A one-dimensional cluster A₂B₂C with contact forces

The real line holds two bosons A of mass 9, two bosons B of mass 9 and one particle C of mass 5. H = Σpᵢ²/2mᵢ + Σgᵢⱼδ(xᵢ − xⱼ) over ten pairs (ħ = 1), where g(AA) = −2, g(AB) = −4, g(AC) = 0, g(BB) = −1 and g(BC) = −2. Is A₂B₂C stable, and where is the bottom E of its spectrum?

Decimal bounds, including those on the margin of stability, are rounded outwards (lower ones down, upper ones up). Percentages come from the printed bounds.

A pair of reduced mass μ has the cusp exp(−κ|x|), with κ = −μg: κ(AA) = 2 × 9/2 = 9, κ(AB) = 4 × 9/2 = 18, κ(AC) = 0 × 45/14 = 0, κ(BB) = 1 × 9/2 = 9/2 and κ(BC) = 2 × 45/14 = 45/7. So A₂ is bound at −½ × 9 × 2 = −9, AB is bound at −½ × 18 × 4 = −36, B₂ is bound at −½ × 9/2 × 1 = −9/4 and BC is bound at −½ × 45/7 × 2 = −45/7.

Hall–Post: the internal kinetic energy is the sum of the pairs' relative ones with weights (mᵢ + mⱼ)/41, and each weight divides that pair's energy. That gives E ≥ −9/(18/41) − 4 × 36/(18/41) − (9/4)/(18/41) − 2 × (45/7)/(14/41) = −153381/392 ≥ −391.2781.

Barta: E is at least the least Hψ/ψ of any positive ψ. The product ψ of the ten cusps cancels every δ, and decays in each gap at the rate a = Σκ of the pairs spanning it. With vᵢ = −∂ᵢ ln ψ/mᵢ, the 16 orderings up to reflection have
ordering | a | v | Hψ/ψ = −Σ½mv² | probability
AABBC | 45, 72, 657/14, 90/7 | −5, −3, 39/14, 53/14, 18/7 | −52713/196 | 0.1148
AABCB | 45, 72, 657/14, 657/14 | −5, −3, 39/14, 0, 73/14 | −60813/196 | 0.0315
AACBB | 45, 72, 594/7, 657/14 | −5, −3, −18/7, 59/14, 73/14 | −72873/196 | 0.0174
ABABC | 45, 783/14, 657/14, 90/7 | −5, −17/14, 1, 53/14, 18/7 | −40113/196 | 0.1478
ABACB | 45, 783/14, 657/14, 657/14 | −5, −17/14, 1, 0, 73/14 | −48213/196 | 0.0405
ABBAC | 45, 783/14, 405/7, 90/7 | −5, −17/14, −3/14, 5, 18/7 | −48681/196 | 0.1199
ABBCA | 45, 783/14, 405/7, 45 | −5, −17/14, −3/14, 18/7, 5 | −48681/196 | 0.0343
ABCAB | 45, 783/14, 783/14, 657/14 | −5, −17/14, 0, 1, 73/14 | −48213/196 | 0.0340
ABCBA | 45, 783/14, 783/14, 45 | −5, −17/14, 0, 17/14, 5 | −46701/196 | 0.0177
ACABB | 45, 405/7, 594/7, 657/14 | −5, −18/7, −3, 59/14, 73/14 | −72873/196 | 0.0217
ACBAB | 45, 405/7, 783/14, 657/14 | −5, −18/7, 3/14, 1, 73/14 | −50193/196 | 0.0328
BAABC | 657/14, 783/14, 657/14, 90/7 | −73/14, −1, 1, 53/14, 18/7 | −41625/196 | 0.1417
BAACB | 657/14, 783/14, 657/14, 657/14 | −73/14, −1, 1, 0, 73/14 | −49725/196 | 0.0388
BABAC | 657/14, 783/14, 405/7, 90/7 | −73/14, −1, −3/14, 5, 18/7 | −50193/196 | 0.1150
BACAB | 657/14, 783/14, 783/14, 657/14 | −73/14, −1, 0, 1, 73/14 | −49725/196 | 0.0163
BBAAC | 657/14, 594/7, 405/7, 90/7 | −73/14, −59/14, 3, 5, 18/7 | −72873/196 | 0.0758
The least value, in AACBB, ACABB and BBAAC, proves E ≥ −72873/196 ≥ −371.8011. The probabilities go as 1/Πa, halved for ABCBA and BACAB with no separate mirror image, and averaging with their unrounded values gives E ≤ −256.3670.

The v need not be a gradient. Squaring ∂ᵢ + mᵢvᵢ proves E ≥ −max Σ½mv² whenever the separation speeds of two neighbours, before and after their exchange, add up to at least −2g: 4 for AA, 8 for AB, 0 for AC, 2 for BB and 4 for BC. The optimum rounds to this, with v reversed and negated in mirror images.
ordering | v | Σ½mv²
AABBC | −4.94, −2.94, 2.52, 3.52, 3.33 | 260.76825
AABCB | −4.7, −2.7, 2.21, 0.63, 4.82 | 259.7265
AACBB | −4.32, −2.32, −2.16, 3.42, 4.42 | 260.4132
ABABC | −5.5, −1.57, 0.97, 4.19, 3.45 | 260.2098
ABACB | −5.17, −1.63, 1.46, 0.39, 5.13 | 260.6346
ABBAC | −5.43, −0.97, 0.03, 4.81, 2.79 | 260.49285
ABBCA | −5.4, −0.99, 0.01, 2.81, 4.83 | 260.3512
ABCAB | −5.16, −1.46, 0.21, 1.28, 5.23 | 259.9785
ABCBA | −5.25, −1.2, 0, 1.2, 5.25 | 261.0225
ACABB | −4.18, −2.28, −2.44, 3.44, 4.44 | 260.3754
ACBAB | −4.83, −2.81, −0.48, 1.64, 5.23 | 260.94835
BAABC | −5.47, −1.4, 0.6, 4.41, 3.32 | 260.1565
BAACB | −5.38, −0.92, 1.08, 0.09, 5.18 | 260.07345
BABAC | −5.24, −1.7, 0.6, 4.79, 2.77 | 260.6149
BACAB | −5.29, −0.99, 0, 0.99, 5.29 | 260.6778
BBAAC | −4.43, −3.43, 2.27, 4.27, 2.37 | 260.53245
In BAABC, for instance, BA has 4.07 + 3.93 = 8 with ABABC, AA has 2 × 2 = 4, AB has 3.81 + 4.19 = 8 with BABAC and BC has −1.09 + 5.09 = 4 with BAACB. Hence E ≥ −261.0225.

For an upper bound, let the rate in a gap depend freely on the two groups that it separates: a = 46 for A–AB₂C, 46.5 for B–A₂BC, 14.9 for C–A₂B₂, 71.3 for A₂–B₂C, 58.7 for AB–ABC, 57.2 for AC–AB₂, 78.4 for B₂–A₂C and 50.3 for BC–A₂B.
ordering | probability, rounded to sum to 1 | v | Σ½mv² | contacts Σga
AABBC | 0.1082 | −46/9, −253/90, 7/3, 59/15, 2.98 | 269.4 | −92 − 285.2 − 50.3 − 29.8 = −457.3
AABCB | 0.0347 | −46/9, −253/90, 7/3, 0.76, 31/6 | 299.2 | −92 − 285.2 − 100.6 − 93 = −570.8
AACBB | 0.0222 | −46/9, −253/90, −1.42, 319/90, 31/6 | 334.8 | −92 − 156.8 − 46.5 = −295.3
ABABC | 0.1314 | −46/9, −127/90, 14/15, 59/15, 2.98 | 222.3 | −184 − 234.8 − 201.2 − 29.8 = −649.8
ABACB | 0.0421 | −46/9, −127/90, 14/15, 0.76, 31/6 | 252.0 | −184 − 234.8 − 93 = −511.8
ABBAC | 0.1156 | −46/9, −127/90, 1/6, 4.7, 2.98 | 248.2 | −184 − 58.7 − 228.8 = −471.5
ABBCA | 0.0374 | −46/9, −127/90, 1/6, 2.24, 46/9 | 256.7 | −184 − 58.7 − 114.4 = −357.1
ABCAB | 0.0361 | −46/9, −127/90, 0, 61/45, 31/6 | 254.9 | −184 − 117.4 − 186 = −487.4
ABCBA | 0.0182 | −46/9, −127/90, 0, 127/90, 46/9 | 253.0 | −184 − 117.4 − 117.4 − 184 = −602.8
ACABB | 0.0277 | −46/9, −2.24, −106/45, 319/90, 31/6 | 331.7 | −313.6 − 46.5 = −360.1
ACBAB | 0.0370 | −46/9, −2.24, −1/6, 61/45, 31/6 | 258.6 | −114.4 − 234.8 − 186 = −535.2
BAABC | 0.1300 | −31/6, −61/45, 14/15, 59/15, 2.98 | 224.1 | −186 − 117.4 − 201.2 − 29.8 = −534.4
BAACB | 0.0417 | −31/6, −61/45, 14/15, 0.76, 31/6 | 253.9 | −186 − 117.4 − 93 = −396.4
BABAC | 0.1143 | −31/6, −61/45, 1/6, 4.7, 2.98 | 250.1 | −186 − 234.8 − 228.8 = −649.6
BACAB | 0.0178 | −31/6, −61/45, 0, 61/45, 31/6 | 256.8 | −186 − 186 = −372
BBAAC | 0.0856 | −31/6, −319/90, 106/45, 4.7, 2.98 | 323.2 | −46.5 − 313.6 − 114.4 = −474.5
The unrounded entries give E ≤ −258.2540, and sums of 3, 8 and 24 such functions, with identical particles told apart and then symmetrized, give −258.5010, −258.8659 and −259.1371 (4.2 s).

Against E ≤ −259.1371, relative gaps are 51% for Hall–Post, 43% for Barta and 0.50% for the unrounded v, whose bound is −260.4253 (0.12 s). Uncertified, the optimum's multipliers (and the trial state) give probability 0.117 (0.127) to ABABC, 0.118 (0.126) to BAABC and 0.116 (0.118) to BABAC, the trial state's three likeliest orderings, while ⟨δ⟩ is 22.21 (22.43) for AA, 25.57 (25.37) for AB, 10.06 (10.24) for AC, 20.05 (20.40) for BB and 11.79 (11.55) for BC.

The same bound on the fragments gives thresholds of at least −234.0385 for C + A₂B₂, at least −112.0294 for A + AB₂C, at least −111.5614 for B + A₂BC, at least −109.8494 for BC + A₂B, at least −88.5468 for AC + AB₂, at least −79.5497 for AB + ABC, at least −28.9777 for A₂ + B₂C and at least −11.2501 for B₂ + A₂C. So A₂B₂C is stable, by at least 25.0986, or about 9.7% of |E|.